The curvature of the energy in N for atoms coupled to cavities on two triangles that share a side

The bonds ⟨ij⟩ are 1–2, 1–3, 2–3, 2–4, 3–4. N bosonic excitations hop by −Σ t(bᵢ†bⱼ + bⱼ†bᵢ). On sites 1 and 4 a two-level atom holds at most one, at energy δ, and elsewhere a cavity holds any number, at energy 0. With E(N) the lowest eigenvalue, is G = E(N + 1) + E(N − 1) − 2E(N) positive?
  (a) N = 3; t = 1; δ = 1
  (b) N = 3; t = 2 on 2–3 and 1 elsewhere; δ = −4

Bounds are rounded outwards (lower ones down, upper ones up). Percentages come from the rounded numbers as printed.

(a) Take N = 2. Use the symmetric wavefunction ψ of the N positions, labelled by the sites' occupations. A hop from a site with n bosons then carries a factor n. No off-diagonal element is positive, so by Perron–Frobenius some ground state is nonnegative and has every symmetry. Up to the site permutations (1 4) and (2 3), the amplitudes (with their weights) are ψ₁ on 1100 (8), ψ₂ on 1001 (2), ψ₃ on 0200 (2), ψ₄ on 0110 (2). The weight w counts the configurations that share an amplitude, times N!/Π nᵢ!. H is symmetric for the squared norm Σ wψ², and ⟨H⟩ = Σ wψ(Hψ)/Σ wψ². On the amplitudes, H acts as
  (Hψ)₁ = −ψ₂ − ψ₃ − ψ₄
  (Hψ)₂ = −4ψ₁ + 2ψ₂
  (Hψ)₃ = −4ψ₁ − 2ψ₄
  (Hψ)₄ = −4ψ₁ − 2ψ₃
For any positive ψ, the lowest level is a weighted average of the entry-by-entry ratios Hψ/ψ, as the overlap of ψ with that nonnegative ground state shows. So the least ratio is a lower bound (Barta), while ⟨H⟩ is an upper bound. ψ = (14, 9, 25, 25) gives Hψ = (−59, −38, −106, −106), with ratios of about −4.21, −4.22, −4.24, −4.24. The least gives E(2) ≥ −4.24, and ⟨H⟩ = (−6608 − 684 − 5300 − 5300)/(1568 + 162 + 1250 + 1250) = −994/235 ≤ −4.2297.

Take N = 3. The amplitudes (with their weights) are ψ₁ on 1200 (12), ψ₂ on 1110 (12), ψ₃ on 1101 (12), ψ₄ on 0300 (2), ψ₅ on 0210 (6). Now
  (Hψ)₁ = ψ₁ − 2ψ₂ − 2ψ₃ − ψ₄ − ψ₅
  (Hψ)₂ = −2ψ₁ + ψ₂ − 2ψ₃ − 2ψ₅
  (Hψ)₃ = −2ψ₁ − 2ψ₂ + ψ₃
  (Hψ)₄ = −6ψ₁ − 3ψ₅
  (Hψ)₅ = −2ψ₁ − 4ψ₂ − ψ₄ − 2ψ₅
ψ = (19, 19, 11, 37, 37) gives Hψ = (−115, −115, −65, −225, −225), with ratios of about −6.05, −6.05, −5.91, −6.08, −6.08. The least gives E(3) ≥ −225/37 ≥ −6.0811, and ⟨H⟩ = (−26220 − 26220 − 8580 − 16650 − 49950)/(4332 + 4332 + 1452 + 2738 + 8214) ≤ −6.0575.

Take N = 4. The amplitudes (with their weights) are ψ₁ on 1300 (16), ψ₂ on 1210 (48), ψ₃ on 1201 (24), ψ₄ on 1111 (24), ψ₅ on 0400 (2), ψ₆ on 0310 (8), ψ₇ on 0220 (6). Now
  (Hψ)₁ = ψ₁ − 3ψ₂ − 3ψ₃ − ψ₅ − ψ₆
  (Hψ)₂ = −ψ₁ − ψ₂ − ψ₃ − 2ψ₄ − ψ₆ − ψ₇
  (Hψ)₃ = −2ψ₁ − 2ψ₂ + 2ψ₃ − 2ψ₄
  (Hψ)₄ = −4ψ₂ − 2ψ₃ + 2ψ₄
  (Hψ)₅ = −8ψ₁ − 4ψ₆
  (Hψ)₆ = −2ψ₁ − 6ψ₂ − ψ₅ − 3ψ₇
  (Hψ)₇ = −8ψ₂ − 4ψ₆
ψ = (19, 19, 10, 10, 40, 40, 40) gives Hψ = (−148, −148, −76, −76, −312, −312, −312), with ratios of about −7.79, −7.79, −7.6, −7.6, −7.8, −7.8, −7.8. The least gives E(4) ≥ −39/5 = −7.8, and ⟨H⟩ = (−44992 − 134976 − 18240 − 18240 − 24960 − 99840 − 74880)/(5776 + 17328 + 2400 + 2400 + 3200 + 12800 + 9600) = −3251/418 ≤ −7.7775.

Hence G ≥ −7.8 − 4.24 − 2·(−6.0575) = 0.075 and G ≤ −7.7775 − 4.2297 − 2·(−6.0811) = 0.155, a range of 74% of the uncertified numerical value 0.108. So G > 0, and at any chemical potential μ strictly between −1.8175 and −1.7425, E − μN is lower at N = 3 than at 2 or 4.

(b) Take N = 2. Up to the site permutations (1 4) and (2 3), the amplitudes (with their weights) are ψ₁ on 1100 (8), ψ₂ on 1001 (2), ψ₃ on 0200 (2), ψ₄ on 0110 (2). Now
  (Hψ)₁ = −6ψ₁ − ψ₂ − ψ₃ − ψ₄
  (Hψ)₂ = −4ψ₁ − 8ψ₂
  (Hψ)₃ = −4ψ₁ − 4ψ₄
  (Hψ)₄ = −4ψ₁ − 4ψ₃
ψ = (10, 23, 7, 7) gives Hψ = (−97, −224, −68, −68), with ratios of about −9.7, −9.74, −9.71, −9.71. The least gives E(2) ≥ −224/23 ≥ −9.7392, and ⟨H⟩ = (−7760 − 10304 − 952 − 952)/(800 + 1058 + 98 + 98) = −768/79 ≤ −9.7215.

Take N = 3. The amplitudes (with their weights) are ψ₁ on 1200 (12), ψ₂ on 1110 (12), ψ₃ on 1101 (12), ψ₄ on 0300 (2), ψ₅ on 0210 (6). Now
  (Hψ)₁ = −4ψ₁ − 4ψ₂ − 2ψ₃ − ψ₄ − ψ₅
  (Hψ)₂ = −4ψ₁ − 4ψ₂ − 2ψ₃ − 2ψ₅
  (Hψ)₃ = −2ψ₁ − 2ψ₂ − 10ψ₃
  (Hψ)₄ = −6ψ₁ − 6ψ₅
  (Hψ)₅ = −2ψ₁ − 4ψ₂ − 2ψ₄ − 4ψ₅
ψ = (19, 19, 28, 17, 17) gives Hψ = (−242, −242, −356, −216, −216), with ratios of about −12.74, −12.74, −12.71, −12.71, −12.71. The least gives E(3) ≥ −242/19 ≥ −12.7369, and ⟨H⟩ = (−55176 − 55176 − 119616 − 7344 − 22032)/(4332 + 4332 + 9408 + 578 + 1734) ≤ −12.7229.

Take N = 4. The amplitudes (with their weights) are ψ₁ on 1300 (16), ψ₂ on 1210 (48), ψ₃ on 1201 (24), ψ₄ on 1111 (24), ψ₅ on 0400 (2), ψ₆ on 0310 (8), ψ₇ on 0220 (6). Now
  (Hψ)₁ = −4ψ₁ − 6ψ₂ − 3ψ₃ − ψ₅ − ψ₆
  (Hψ)₂ = −2ψ₁ − 8ψ₂ − ψ₃ − 2ψ₄ − ψ₆ − ψ₇
  (Hψ)₃ = −2ψ₁ − 2ψ₂ − 8ψ₃ − 4ψ₄
  (Hψ)₄ = −4ψ₂ − 4ψ₃ − 8ψ₄
  (Hψ)₅ = −8ψ₁ − 8ψ₆
  (Hψ)₆ = −2ψ₁ − 6ψ₂ − 2ψ₅ − 6ψ₇
  (Hψ)₇ = −8ψ₂ − 8ψ₆
ψ = (15, 15, 17, 17, 16, 16, 16) gives Hψ = (−233, −233, −264, −264, −248, −248, −248), with ratios of about −15.53, −15.53, −15.53, −15.53, −15.5, −15.5, −15.5. The least gives E(4) ≥ −233/15 ≥ −15.5334, and ⟨H⟩ = (−55920 − 167760 − 107712 − 107712 − 7936 − 31744 − 23808)/(3600 + 10800 + 6936 + 6936 + 512 + 2048 + 1536) ≤ −15.5274.

Hence G ≥ −15.5334 − 9.7392 − 2·(−12.7229) = 0.1732 and G ≤ −15.5274 − 9.7215 − 2·(−12.7369) = 0.2249, a range of 26% of the numerical value 0.197. So G > 0, and at any chemical potential μ strictly between −2.9837 and −2.8105, E − μN is lower at N = 3 than at 2 or 4.